Proving Temple's hypothesis for ¹Σ⁺, ³Σ⁺ and ³Π in BeLi⁵⁺ at R = 2.5 bohr

Two electrons move in the continuum around fixed nuclei: Be and Li are a distance R apart, where R = 2.5. In atomic units Ĥ = h₁ + h₂ + 1/r₁₂, with h = −∇²/2 − 4/r_Be − 3/r_Li. Energies omit the nuclear repulsion, 12/2.5 = 4.8. The point group is C∞v, of whose rotations about the z axis only multiples of 45° are used to sort the states. In each of the sectors ¹Σ⁺ (totally symmetric), ³Σ⁺ and ³Π (transforming like x), the levels are E₀ ≤ E₁ ≤ …, with each multiplet counted once. How much repulsion must a bound on E₁ keep for Temple's inequality to bound E₀?

Bounds are rounded outwards (lower ones and ρ down, upper ones up). Gaps and widths come from the printed numbers, and the gaps are rounded up.

For a normalized ψ of K symmetrized correlated Gaussians, λ = ⟨Ĥ⟩ is an upper bound and r = (Ĥ − λ)ψ is the residual. If λ < ρ ≤ E₁, then (Ĥ − E₀)(Ĥ − ρ) ≥ 0, which gives Temple's E₀ ≥ λ − ‖r‖²/(ρ − λ). Even with half its kinetic energy, h is certified to stay above −19.7. So with T the electrons' kinetic energy and any s > 0, Ĥ + c ≥ (T + s)/2 for c = 39.4 + s/2. Dividing the product by Ĥ + c discounts the residual's short wavelengths, and gives the weighted bound E₀ ≥ λ − μ(ρ + c)/(ρ − λ) for a certified μ ≥ 2⟨r|(T + s)⁻¹|r⟩. Both norms are rounded up far enough to cover the rounding of λ.

The states of h below −1.16 are counted by the eigenvalues above 1 of its Birman–Schwinger kernel. Expanding that in 1300 Sturmians, with a bound on the rest, shows that eigenvalue number 29 is at most 0.989, so there are only 28: 10×σ + 5×π + 3×δ + φ. Gaussian orbitals |i⟩ approximate those, and 4×σ + 2×π more, marked °, allow for correlation. Bounds on their residuals prove h ≥ Σ eᵢ|i⟩⟨i| − 1.16(1 − P), where P projects on all 36. These are the main ones used below, with their radius about the centre of charge, their mean inverse distance from each kind of centre (which shows where they sit) and their e:

orbital | √⟨r²⟩ | ⟨1/r_Be⟩ | ⟨1/r_Li⟩ | e
1σ | 1.15 | 4.00 | 0.40 | −9.211
2σ | 1.51 | 0.41 | 2.99 | −6.123
3σ | 1.16 | 0.95 | 0.72 | −3.606
1π | 1.57 | 0.96 | 0.44 | −3.198
4σ | 2.1 | 1.04 | 0.32 | −2.927
2π | 1.9 | 0.52 | 0.77 | −2.560
5σ | 2.6 | 0.34 | 0.80 | −2.312
6σ | 1.8 | 0.72 | 0.78 | −2.134
7σ | 2.7 | 0.48 | 0.47 | −1.835
3π | 2.4 | 0.50 | 0.52 | −1.718
4π | 3.0 | 0.47 | 0.32 | −1.716
5π | 3.6 | 0.34 | 0.40 | −1.426
10σ | 3.7 | 0.38 | 0.41 | −1.245
6π° | 2.0 | 1.15 | 0.96 | −0.793
12σ° | 2.0 | 1.44 | 0.88 | −0.484
7π° | 2.1 | 1.07 | 1.06 | −0.394

Without repulsion a configuration has its bare energy, the sum of its e. A state with an electron outside P is only known to lie above −9.211 − 1.16 = −10.371, a ceiling on every bound from these orbitals. Bazley's projection restores part of the repulsion: by Cauchy–Schwarz, 1/r₁₂ is at least the operator that is (Q r₁₂ Q)⁻¹ on a set Q of configurations and 0 elsewhere, so that replacement lowers every level. A bound is set either by an eigenvalue of the matrix inside Q or by something left outside. Q starts from the lowest two configurations. Each later step adds the lowest one outside if that holds the bound down, and otherwise the one that gains most at that step. The first few give a certificate: with their bare energies D on a diagonal and a rounded matrix M ≥ Q r₁₂ Q, completing squares in D + M⁻¹ − x leaves as many negative ones as there are eigenvalues below x. That is done with the exact M⁻¹ and shown rounded, without terms under 0.0005, and rounding M and x can leave it a little below the table's row for the same configurations. The conclusions use each table's last row, and not these short certificates. Each table also shows how far below λ the two bounds on E₀ fall with that ρ, rounded up.

¹Σ⁺ has 14·15/2 (σ⊗σ) + 7·8/2 (π⊗π) + 3·4/2 (δ⊗δ) + 1·2/2 (φ⊗φ) = 140 configurations. With K = 128 (15 s), λ = −16.0623838, ‖r‖² = 1.21, s = 10, c = 44.4 and μ = 1.34×10⁻⁶.

added to Q | its bare energy | ρ set by | ρ | ρ − λ | Temple gap | weighted gap
nothing |  | 1σ 2σ | −15.334 | 0.7283838 | 1.67 | 0.0000535
(1σ)² | −9.211 − 9.211 = −18.422 | 1σ 2σ | −15.334 | 0.7283838 | 1.67 | 0.0000535
1σ 2σ | −9.211 − 6.123 = −15.334 | Q's matrix | −14.938 | 1.1243838 | 1.08 | 0.0000352
1σ 3σ | −9.211 − 3.606 = −12.817 | Q's matrix | −14.935 | 1.1273838 | 1.08 | 0.0000351
1σ 5σ | −9.211 − 2.312 = −11.523 | Q's matrix | −14.934 | 1.1283838 | 1.08 | 0.0000350
2σ 3σ | −6.123 − 3.606 = −9.729 | Q's matrix | −14.933 | 1.1293838 | 1.08 | 0.0000350
1σ 12σ° | −9.211 − 0.484 = −9.695 | Q's matrix | −14.932 | 1.1303838 | 1.08 | 0.0000350
all 140 |  | Q's matrix | −14.927 | 1.1353838 | 1.07 | 0.0000348

Dropping the repulsion already gives ρ > λ. For the first three, with x = −14.936:

rows of M | rows of M⁻¹, to four decimals | diagonal of D + M⁻¹ − x
0.548  −0.014  −0.103 | 1.8506  0.0197  0.1347 | −1.6354
−0.014  2.523  −0.176 | 0.0197  0.4000  0.0503 | 0.0020
−0.103  −0.176  1.441 | 0.1347  0.0503  0.7097 | 2.8287

The quadratic form is about 2.829(v₃ + 0.048v₁ + 0.018v₂)² − 1.642(v₁ − 0.011v₂)² + 0.0013v₂². Outside Q nothing is below (2σ)² at −12.246, so E₁ ≥ −14.936, against the table's −14.935.

³Σ⁺ has 14·13/2 (σ⊗σ) + 7·6/2 (π⊗π) + 3·2/2 (δ⊗δ) = 115 configurations. With K = 128 (13 s), λ = −14.9080525, ‖r‖² = 1.16, s = 10, c = 44.4 and μ = 3.60×10⁻⁶.

added to Q | its bare energy | ρ set by | ρ | ρ − λ | Temple gap | weighted gap
nothing |  | 1σ 3σ | −12.817 | 2.0910525 | 0.555 | 0.0000544
1σ 2σ | −9.211 − 6.123 = −15.334 | 1σ 3σ | −12.817 | 2.0910525 | 0.555 | 0.0000544
1σ 3σ | −9.211 − 3.606 = −12.817 | Q's matrix | −12.139 | 2.7690525 | 0.419 | 0.0000420
1σ 6σ | −9.211 − 2.134 = −11.345 | 1σ 4σ | −12.138 | 2.7700525 | 0.419 | 0.0000420
1σ 4σ | −9.211 − 2.927 = −12.138 | Q's matrix | −12.116 | 2.7920525 | 0.416 | 0.0000417
1σ 7σ | −9.211 − 1.835 = −11.046 | Q's matrix | −12.110 | 2.7980525 | 0.415 | 0.0000416
1σ 10σ | −9.211 − 1.245 = −10.456 | Q's matrix | −12.105 | 2.8030525 | 0.414 | 0.0000415
all 115 |  | Q's matrix | −12.074 | 2.8340525 | 0.410 | 0.0000411

Dropping the repulsion already gives ρ > λ. For the first three, with x = −12.117:

rows of M | rows of M⁻¹, to four decimals | diagonal of D + M⁻¹ − x
2.524  −0.172  0.134 | 0.4000  0.0414  −0.0176 | −2.8170
−0.172  1.487  −0.412 | 0.0414  0.7160  0.1396 | 0.0160
0.134  −0.412  2.073 | −0.0176  0.1396  0.5113 | 1.2833

The quadratic form is about −2.817(v₁ − 0.015v₂ + 0.006v₃)² + 1.283(v₃ + 0.109v₂)² + 0.0014v₂². Outside Q nothing is below 1σ 4σ at −12.138, so E₁ ≥ −12.138.

³Π has 14·7 (σ⊗π) + 7·3 (π⊗δ) + 3·1 (δ⊗φ) = 122 configurations. With K = 256 (57 s), λ = −11.63949, ‖r‖² = 1.13, s = 10, c = 44.4 and μ = 1.86×10⁻⁵. This ψ also reaches ³Φ, which Bazley's bound puts above −10.371.

added to Q | its bare energy | ρ set by | ρ | ρ − λ | Temple gap | weighted gap
nothing |  | 1σ 2π | −11.771 | −0.13151 | no bound | no bound
1σ 1π | −9.211 − 3.198 = −12.409 | Q's matrix | −11.697 | −0.05751 | no bound | no bound
1σ 2π | −9.211 − 2.560 = −11.771 | Q's matrix | −11.305 | 0.33449 | 3.38 | 0.00185
1σ 3π | −9.211 − 1.718 = −10.929 | Q's matrix | −11.294 | 0.34549 | 3.28 | 0.00179
1σ 5π | −9.211 − 1.426 = −10.637 | Q's matrix | −11.286 | 0.35349 | 3.20 | 0.00175
1σ 7π° | −9.211 − 0.394 = −9.605 | Q's matrix | −11.281 | 0.35849 | 3.16 | 0.00172
1σ 6π° | −9.211 − 0.793 = −10.004 | Q's matrix | −11.273 | 0.36649 | 3.09 | 0.00169
all 122 |  | Q's matrix | −11.259 | 0.38049 | 2.97 | 0.00163

In this order it takes two configurations to lift ρ above λ. For the first three, with x = −11.295:

rows of M | rows of M⁻¹, to four decimals | diagonal of D + M⁻¹ − x
1.405  −0.389  −0.090 | 0.7506  0.1289  0.0498 | −0.3634
−0.389  2.449  −0.476 | 0.1289  0.4456  0.0864 | −0.0304
−0.090  −0.476  2.590 | 0.0498  0.0864  0.4037 | 0.7697

The quadratic form is about 0.770(v₃ + 0.065v₁ + 0.112v₂)² − 0.367(v₁ − 0.336v₂)² + 0.0014v₂². Outside Q nothing is below 1σ 4π at −10.927, so E₁ ≥ −11.295, against the table's −11.294.

Below, E₀ is enclosed by λ and the smallest gap. Separate Ritz calculations bound E₁ from above. The width of E₀'s enclosure is given relative to the ionization energy (the ion's ground energy, from a separate trial function, less this level's upper bound: −9.202 + 16.062 = 6.860 for ¹Σ⁺, −9.202 + 14.908 = 5.706 for ³Σ⁺, −9.202 + 11.639 = 2.437 for ³Π).

sector | leading configurations of E₀ → E₁ (uncertified) | E₀ | width | E₁ | E₁ − E₀
¹Σ⁺ | (1σ)² (98%) → 1σ 2σ (over 99%) | [−16.0624186, −16.0623838] | 0.00051% | [−14.927, −14.907] | [1.135, 1.156]
³Σ⁺ | 1σ 2σ (over 99%) → 1σ 3σ (96%) | [−14.9080936, −14.9080525] | 0.00072% | [−12.074, −12.048] | [2.834, 2.861]
³Π | 1σ 1π (81%) → 1σ 2π (79%) | [−11.64112, −11.63949] | 0.067% | [−11.259, −11.227] | [0.380, 0.415]

The second Ritz value of ψ's Gaussians, −14.901 in ¹Σ⁺ and −11.999 in ³Σ⁺, is above E₁ and would be a false ρ. The lowest triplet is ³Σ⁺, as the same methods give ³Π ≥ −11.64112, ³Δ ≥ −10.704 and at least −10.371 in every other sector.